Ground-state bootstrap of a ring of double wells

On the whole of ℝ⁴, with ħ = 1, H = ½(p_x² + p_y² + p_z² + p_w²) + V and
  V = −(x² + y² + z² + w²) + (x⁴ + y⁴ + z⁴ + w⁴) + 3(x²w² + x²y² + y²z² + z²w²).
Bound the ground energy E₀ on both sides.

Bounds, including derived ones, are rounded outwards (lower ones down, upper ones up). Widths and growth factors come from the printed numbers, and keep two significant digits.

Expanded, V = x⁴ + 3x²y² + 3x²w² + y⁴ + 3y²z² + z⁴ + 3z²w² + w⁴ − x² − y² − z² − w². The ground state is invariant under w → −w, z → −z, y → −y, x → −x, (y, w) → (w, y), (x, z) → (z, x) and (x, y, z, w) → (y, x, w, z). The partial derivatives of V are
  V_x = 4x³ + 6xy² + 6xw² − 2x
  V_y = 6x²y + 4y³ + 6yz² − 2y
  V_z = 6y²z + 4z³ + 6zw² − 2z
  V_w = 6x²w + 6z²w + 4w³ − 2w
Stationarity, ⟨[H, O]⟩ = 0, gives
  O = xp_x: ⟨p_x²⟩ = 4⟨x⁴⟩ + 6⟨x²y²⟩ + 6⟨x²w²⟩ − 2⟨x²⟩
So E₀ = ⟨ε⟩, with ε = 3x⁴ + 9x²y² + 9x²w² + 3y⁴ + 9y²z² + 3z⁴ + 9z²w² + 3w⁴ − 2x² − 2y² − 2z² − 2w².

Every state has ⟨O†O⟩ ≥ 0, and the ground state also has ⟨O†[H, O]⟩ ≥ 0, as O cannot lower its energy. For O = ∂_x + W, with a polynomial W, these are ⟨P⟩ ≥ 0 and ⟨N⟩ ≥ 0, where
  P = xV_x + W² − W_x, N = ½V_xx − 2WV_x + 0.5|∇W|², and likewise in the other variables.

From below:
  O = ∂_x + 1.2x: P₁ = 4x⁴ + 6x²y² + 6x²w² − 0.56x² − 1.2
  O = ∂_y + 1.2y: P₂ = 6x²y² + 4y⁴ + 6y²z² − 0.56y² − 1.2
  O = ∂_z + 1.2z: P₃ = 6y²z² + 4z⁴ + 6z²w² − 0.56z² − 1.2
  O = ∂_w + 1.2w: P₄ = 6x²w² + 6z²w² + 4w⁴ − 0.56w² − 1.2
  ε − 0.5P₁ − 0.5P₂ − 0.5P₃ − 0.5P₄ = x⁴ + 3x²y² + 3x²w² + y⁴ + 3y²z² + z⁴ + 3z²w² + w⁴ − 1.72x² − 1.72y² − 1.72z² − 1.72w² + 2.4
This equals 0.87 + 2.01x²y² + 2.01y²z² + 2.01x²w² + 2.01z²w² + vᵀGv, where the positive pivots of G's Gaussian elimination show that it is a sum of squares:
  v = (w², z², y², x², 1), G = [1, 0.495, 0, 0.495, −0.86; 0.495, 1, 0.495, 0, −0.86; 0, 0.495, 1, 0.495, −0.86; 0.495, 0, 0.495, 1, −0.86; −0.86, −0.86, −0.86, −0.86, 1.53], pivots ≈ 1.0, 0.75, 0.68, 0.039, 0.043
Hence E₀ ≥ 0.87.

From above:
  O = ∂_x + 3.6x: N₅ = −28.8x⁴ − 43.2x²y² − 43.2x²w² + 20.4x² + 3y² + 3w² + 5.48
  O = ∂_y + 3.6y: N₆ = −43.2x²y² − 28.8y⁴ − 43.2y²z² + 3x² + 20.4y² + 3z² + 5.48
  O = ∂_z + 3.6z: N₇ = −43.2y²z² − 28.8z⁴ − 43.2z²w² + 3y² + 20.4z² + 3w² + 5.48
  O = ∂_w + 3.6w: N₈ = −43.2x²w² − 43.2z²w² − 28.8w⁴ + 3x² + 3z² + 20.4w² + 5.48
  −ε − 0.12N₅ − 0.12N₆ − 0.12N₇ − 0.12N₈ = 0.456x⁴ + 1.368x²y² + 1.368x²w² + 0.456y⁴ + 1.368y²z² + 0.456z⁴ + 1.368z²w² + 0.456w⁴ − 1.168x² − 1.168y² − 1.168z² − 1.168w² − 2.6304
This equals −4.2 + 0.92x²y² + 0.92y²z² + 0.92x²w² + 0.92z²w² + vᵀGv:
  v = (w², z², y², x², 1), G = [0.456, 0.224, 0, 0.224, −0.584; 0.224, 0.456, 0.224, 0, −0.584; 0, 0.224, 0.456, 0.224, −0.584; 0.224, 0, 0.224, 0.456, −0.584; −0.584, −0.584, −0.584, −0.584, 1.5696], pivots ≈ 0.46, 0.35, 0.31, 0.031, 0.061
Hence E₀ ≤ 4.2.

Give weight 1 to x, y, z and w and weight 2 to each momentum. Both conditions, for all O up to a total weight, and stationarity, for products of two such O, form a semidefinite program in the moments. Its least and greatest ⟨H⟩ bound E₀, and its duals are checked exactly. The width between the bounds is relative to the zero-point energy, E₀ − min V ≈ 2.92.

constraints | free moments | lower | upper | width | seconds
⟨V⟩ with position moments only | 4 | −0.5001 | none | — | 0.05
weight 2, without ⟨O†[H, O]⟩ ≥ 0 | 4 | 0.92 | none | — | 0.1
weight 2 (19 operators) | 4 | 0.92 | 4.13 | 1.1 | 0.1
weight 3 (55 operators) | 10 | 2.400 | 2.59 | 0.065 | 0.5
weight 4 (140 operators) | 22 | 2.41596 | 2.4196 | 0.0012 | 1
weight 5 (316 operators) | 43 | 2.4161943 | 2.416214 | 6.7×10⁻⁶ | 4
weight 6 (660 operators) | 80 | 2.41619647 | 2.41619663 | 5.5×10⁻⁸ | 13

Trial states give E₀ ≤ 2.466 (Hartree product) and E₀ ≤ 2.41619653 (15 oscillator states a variable). The bootstrap's upper bound passes the first at weight 4.

With constraints left out at weight 4, each bound's distance from the opposite end of the best interval, [2.41619647, 2.41619653], grows by the factor in brackets:

restriction | lower | upper
momenta appear in no product | 2.386 (×130) | 3.83 (×420)
no product of two momenta | 2.4145 (×7.2) | 2.4203 (×1.2)
no O above weight 2 mixes three variables | 2.41593 (×1.1) | 2.428 (×3.5)
⟨O†[H, O]⟩ ≥ 0 only to weight 3, stationarity kept | 2.400 (×68) | 2.59 (×51)
⟨O†O⟩ only to weight 3 | 2.401 (×64) | 2.492 (×22)

The same constraints bound other means. The further columns are uncertified.

mean of | certified at weight 4 | a loose optimum at weight 2, without ⟨O†[H, O]⟩ ≥ 0 | Hartree product state
x² | [0.2625, 0.2638] | 0.4239 | 0.26
x²y² | [0.06092, 0.06140] | 0 within 10⁻⁴ | 0.065
y²w² | [0.0702, 0.0719] | 0.36 | 0.065
x⁴ | [0.1925, 0.1943] | 0.3594 | 0.18
p_x² | [0.98106, 0.98192] | 0.59 | 0.99

The loose optimum has ⟨x⁴⟩/⟨x²⟩² = 2.00, while the true ratio is in [2.766, 2.820]. The variance of x is at least 0.262, so the dipole sum rule makes its polarizability at least 4 × 0.262² ≥ 0.274. The harmonic approximation min V + ½Σω, with min V ≈ −0.5 and ω ≈ 2, 2, 2, 2, gives 3.5, which is provably too high.